Matching powers in a factorization for a particle on the 3-sphere

(a) A particle on the unit 3-sphere has H = −∇² + V with V = −(13/2) cos²θ + (9/2) cos³θ − (9/4) cos⁴θ (ħ²/2m = 1), where θ is the angle from a pole. E₀ is its lowest energy. Choose the factorization so as to cancel as much of V as possible. Does it give E₀ exactly?
(b) As in (a), with V = −7 cos²θ + (9/2) cos³θ − (9/4) cos⁴θ.

Bounds are rounded outwards (lower ones down, upper ones up). Gaps and percentages come from the rounded numbers as printed.

(a) The ground state has no node, so work among functions of θ alone. Here ∇²ψ = ψ″ + 2ψ′ cot θ, with weight sin²θ. With c = cos θ ∈ [−1, 1], V = −9c⁴/4 + 9c³/2 − 13c²/2.

For real W(θ), integrating ‖ψ′ + Wψ‖² by parts gives H = A†A + U, with A = d/dθ + W and U = V + div W − W², where div W = W′ + 2W cot θ. As A†A ≥ 0, E₀ ≥ inf U, and a number lies under U if the difference can be written with no negative term. Take W = (ac + b) sin θ, and cancel the coefficients in U of
  c⁴: a² − 9/4 = 0, take a = 3/2
  c³: 2ab + 9/2 = 3b + 9/2 = 0, so b = −3/2

With W = (3c/2 − 3/2) sin θ,
  div W = 6c² − 9c/2 − 3/2 and W² = −9c⁴/4 + 9c³/2 − 9c/2 + 9/4
  U = −c²/2 − 15/4
  U + 17/4 = 1/2 − c²/2 = (1/2)(1 − c²) ≥ 0
so E₀ ≥ −17/4 = −4.25, though not with equality, as U isn't constant.

It pays to cancel less. For W = (19c/12 − 3/2) sin θ,
  div W = 19c²/3 − 9c/2 − 19/12 and W² = −361c⁴/144 + 19c³/4 + 37c²/144 − 19c/4 + 9/4
  U = 37c⁴/144 − c³/4 − 61c²/144 + c/4 − 23/6
  U + 49/12 = 37c⁴/144 − c³/4 − 61c²/144 + c/4 + 1/4 = (c + 3/4)²[(1 − c)(109/288 − 37c/144) + 5/768] + (23c/768 + 137/4096) ≥ 0
so E₀ ≥ −49/12 > −4.084.

Upper bound. The mean energy of any trial state is at least E₀. Take ψ = 1 − c, so that ψ′ = sin θ. Averaging over the normalized measure, ⟨cⁿ⁺²⟩/⟨cⁿ⟩ = (n + 1)/(n + 4) and odd moments vanish, so ⟨c²⟩ = 1/4, ⟨c⁴⟩ = 1/8 and ⟨c⁶⟩ = 5/64. Then
  norm = ⟨c² − 2c + 1⟩ = 1/4 + 1 = 5/4
  kinetic = ⟨−c² + 1⟩ = −1/4 + 1 = 3/4
  potential = ⟨−9c⁶/4 + 9c⁵ − 71c⁴/4 + 35c³/2 − 13c²/2⟩ = −45/256 − 71/32 − 13/8 = −1029/256
and E₀ ≤ (3/4 − 1029/256)/(5/4) = −837/320 < −2.615.

A more flexible state does better. Take ψ = 1 − 2c + 2c², so that ψ′ = (2 − 4c) sin θ. With ⟨c⁸⟩ = 7/128 as well,
  norm = ⟨4c⁴ − 8c³ + 8c² − 4c + 1⟩ = 1/2 + 2 + 1 = 7/2
  kinetic = ⟨−16c⁴ + 16c³ + 12c² − 16c + 4⟩ = −2 + 3 + 4 = 5
  potential = ⟨−9c⁸ + 36c⁷ − 80c⁶ + 97c⁵ − 289c⁴/4 + 61c³/2 − 13c²/2⟩ = −63/128 − 25/4 − 289/32 − 13/8 = −2227/128
and E₀ ≤ (5 − 2227/128)/(7/2) = −1587/448 < −3.542.

So −4.084 ≤ E₀ ≤ −3.542, a gap of 5.9% of the zero-point energy (9.22). Numerically (uncertified) E₀ ≈ −4.0295. On the same scale the lower bounds −4.250 and −4.084 miss it by 2.4% and 0.59%, and the upper bounds −2.615 and −3.542 by 15% and 5.3%.

(b) With c = cos θ ∈ [−1, 1], V = −9c⁴/4 + 9c³/2 − 7c².

Take W = (ac + b) sin θ, and cancel the coefficients in U of
  c⁴: a² − 9/4 = 0, take a = 3/2
  c³: 2ab + 9/2 = 3b + 9/2 = 0, so b = −3/2

With W = (3c/2 − 3/2) sin θ,
  div W = 6c² − 9c/2 − 3/2 and W² = −9c⁴/4 + 9c³/2 − 9c/2 + 9/4
  U = −c² − 15/4
  U + 19/4 = 1 − c² ≥ 0
so E₀ ≥ −19/4 = −4.75, though not with equality, as U isn't constant.

It pays to cancel less. For W = (5c/3 − 3/2) sin θ,
  div W = 20c²/3 − 9c/2 − 5/3 and W² = −25c⁴/9 + 5c³ + 19c²/36 − 5c + 9/4
  U = 19c⁴/36 − c³/2 − 31c²/36 + c/2 − 47/12
  U + 53/12 = 19c⁴/36 − c³/2 − 31c²/36 + c/2 + 1/2 = (c + 3/4)²[(1 − c)(55/72 − 19c/36) + 1/64] + (11c/192 + 63/1024) ≥ 0
so E₀ ≥ −53/12 > −4.42.

Upper bound. Take ψ = 1 − c, so that ψ′ = sin θ. Averaging over the normalized measure, ⟨cⁿ⁺²⟩/⟨cⁿ⟩ = (n + 1)/(n + 4) and odd moments vanish, so ⟨c²⟩ = 1/4, ⟨c⁴⟩ = 1/8 and ⟨c⁶⟩ = 5/64. Then
  norm = ⟨c² − 2c + 1⟩ = 1/4 + 1 = 5/4
  kinetic = ⟨−c² + 1⟩ = −1/4 + 1 = 3/4
  potential = ⟨−9c⁶/4 + 9c⁵ − 73c⁴/4 + 37c³/2 − 7c²⟩ = −45/256 − 73/32 − 7/4 = −1077/256
and E₀ ≤ (3/4 − 1077/256)/(5/4) = −177/64 < −2.76.

A more flexible state does better. Take ψ = 1 − 3c + 4c², so that ψ′ = (3 − 8c) sin θ. With ⟨c⁸⟩ = 7/128 as well,
  norm = ⟨16c⁴ − 24c³ + 17c² − 6c + 1⟩ = 2 + 17/4 + 1 = 29/4
  kinetic = ⟨−64c⁴ + 48c³ + 55c² − 48c + 9⟩ = −8 + 55/4 + 9 = 59/4
  potential = ⟨−36c⁸ + 126c⁷ − 1033c⁶/4 + 258c⁵ − 593c⁴/4 + 93c³/2 − 7c²⟩ = −63/32 − 5165/256 − 593/32 − 7/4 = −10861/256
and E₀ ≤ (59/4 − 10861/256)/(29/4) = −7085/1856 < −3.81.

So −4.42 ≤ E₀ ≤ −3.81, a gap of 6.5% of the zero-point energy (9.44). Numerically (uncertified) E₀ ≈ −4.314. On the same scale the lower bounds −4.75 and −4.42 miss it by 4.6% and 1.1%, and the upper bounds −2.76 and −3.81 by 16% and 5.3%.